Temple and Schur bounds for Ni₅ as an open chain of 5

All 5 sites are Ni²⁺ (s = 1). H = Σ J Sᵢ·Sⱼ over 4 bonds (model values, cm⁻¹):
J = 10 on 2–3, 3–4
J = 4 on 4–5
J = 3 on 1–2
Bound E(S), the lowest energy of total spin S, and find the ground state's spin.

Bounds are rounded outwards (lower ones down, upper ones up), and the squared elements w and the terms of Schur's sum are rounded up. Errors and differences come from the printed numbers.

With S(…) summing spins, H is H₀ = 10 S(2,4)·S₃ plus V = 3 S₁·S₂ + 4 S₄·S₅. If S(2,4), S(2,3,4) and S(1,2,3,4) have spins a, b and c, H₀ has Kambe's levels ε = −5 a(a+1) + 5 b(b+1) − 10. Piece by piece,
  3 S₁·S₂ ≥ −3×1×(1 + 1) = −6
  4 S₄·S₅ ≥ −4×1×(1 + 1) = −8
So V ≥ −6 − 8 = −14.

By Weyl, a sector's nth level is at least its nth ε − 14; ρ is this bound for n = 2. Its first Kambe state has ⟨H⟩ = η ≥ E, where each bond of V adds J × projection factors × the dot product of the groups it joins. V's squared elements w to other states follow from 6j symbols, and only nonzero ones are listed. Temple gives E ≥ η − Σw/(ρ − η) if η < ρ. The Schur complement gives E ≥ L if L < ρ and Σ w/(ε − 14 − L) ≤ η − L.

S = 0, 6 multiplets: (a, b, c) = (2, 1, 1) at ε = −30, (1, 0, 1) at −20, (1, 1, 1) at −10, (2, 2, 1) at −10, …
  η = −30 + 3×(3/4)×(−1) + 4×(3/8)×(−2) = −35.25, and ρ = −34.
  To (1, 0, 1) at −20: w = (3 + 4)²×5/9 < 27.23
  To (1, 1, 1) at −10: w = (3 − 4)²×5/48 < 0.1042
  To (2, 2, 1) at −10: w = (3 − 4)²×3/16 = 0.1875
  To (1, 2, 1) at 10: w = (3 + 4)²×1/144 < 0.3403
  Temple: E ≥ −35.25 − 27.862/1.25 ≥ −57.54, worse than Weyl's −44.
  Schur: L = −39.9 works, as 27.23/5.9 + 0.1042/15.9 + 0.1875/15.9 + 0.3403/35.9 ≤ 4.616 + 0.007 + 0.012 + 0.01 = 4.645 ≤ 4.65.

S = 1, 15 multiplets: (a, b, c) = (2, 1, 0) at ε = −30, (2, 1, 1) at −30, (2, 1, 2) at −30, (1, 0, 1) at −20, …
  η = −30 + 3×(3/4)×(−2) + 0 = −34.5. The lowest ε is degenerate, so Weyl's E ≥ −44 stands.

S = 2, 15 multiplets: (a, b, c) = (2, 1, 1) at ε = −30, (2, 1, 2) at −30, (1, 0, 1) at −20, (1, 1, 1) at −10, …
  η = −30 + 3×(3/4)×(−1) + 4×(3/8) = −30.75. The lowest ε is degenerate, so Weyl's E ≥ −44 stands.

S = 3, 10 multiplets: (a, b, c) = (2, 1, 2) at ε = −30, (1, 1, 2) at −10, (2, 2, 2) at −10, (2, 2, 3) at −10, …
  η = −30 + 3×(3/4) + 4×(3/8)×2 = −24.75, and ρ = −24.
  To (1, 1, 2) at −10: w = (3 − 4)²×5/48 < 0.1042
  To (2, 2, 2) at −10: w = (3×3 + 4)²×3/80 = 6.3375
  To (2, 2, 3) at −10: w = 4²×3/10 = 4.8
  To (1, 2, 2) at 10: w = (3×3 − 4)²×1/720 < 0.03473
  To (1, 2, 3) at 10: w = 4²×1/90 < 0.1778
  Temple: E ≥ −24.75 − 11.45423/0.75 ≥ −40.03.
  Schur: L = −27.76 works, as 0.1042/3.76 + 6.3375/3.76 + 4.8/3.76 + 0.03473/23.76 + 0.1778/23.76 ≤ 0.028 + 1.686 + 1.277 + 0.002 + 0.008 = 3.001 ≤ 3.01.

Diagonalization certifies −36.9410 ≤ E(0) ≤ −36.9409. Errors from that upper end, relative to η − E ≈ −35.25 + 36.9409 = 1.6909, with Schur and Ritz keeping the lowest Kambe states exactly:
  Weyl: ≥ −44 (417%)
  Temple: ≥ −57.54 (1218%)
  1 state: ≥ −39.9 (175%), ≤ −35.25 (100%)
  2 states: ≥ −36.975 (2.0%), ≤ −36.864 (4.5%)
  4 states: ≥ −36.971 (1.8%), ≤ −36.873 (4.0%)
  5 states: ≥ −36.9449 (0.24%), ≤ −36.926 (0.88%)
Second-order perturbation theory, −35.25 − 27.23/10 − 0.1042/20 − 0.1875/20 − 0.3403/40 ≈ −38.00, is too low by 63% of η − E.

For other spins Weyl gives E(4) ≥ −24 from (2, 2, 3), E(5) ≥ 6 from (2, 3, 4). That leaves S = 0, 1 and 2 open. With every sector diagonalized, E(1) ≤ −38.91 and any other spin has E ≥ −36.941, so 1 is lowest, by at least 1.969 cm⁻¹.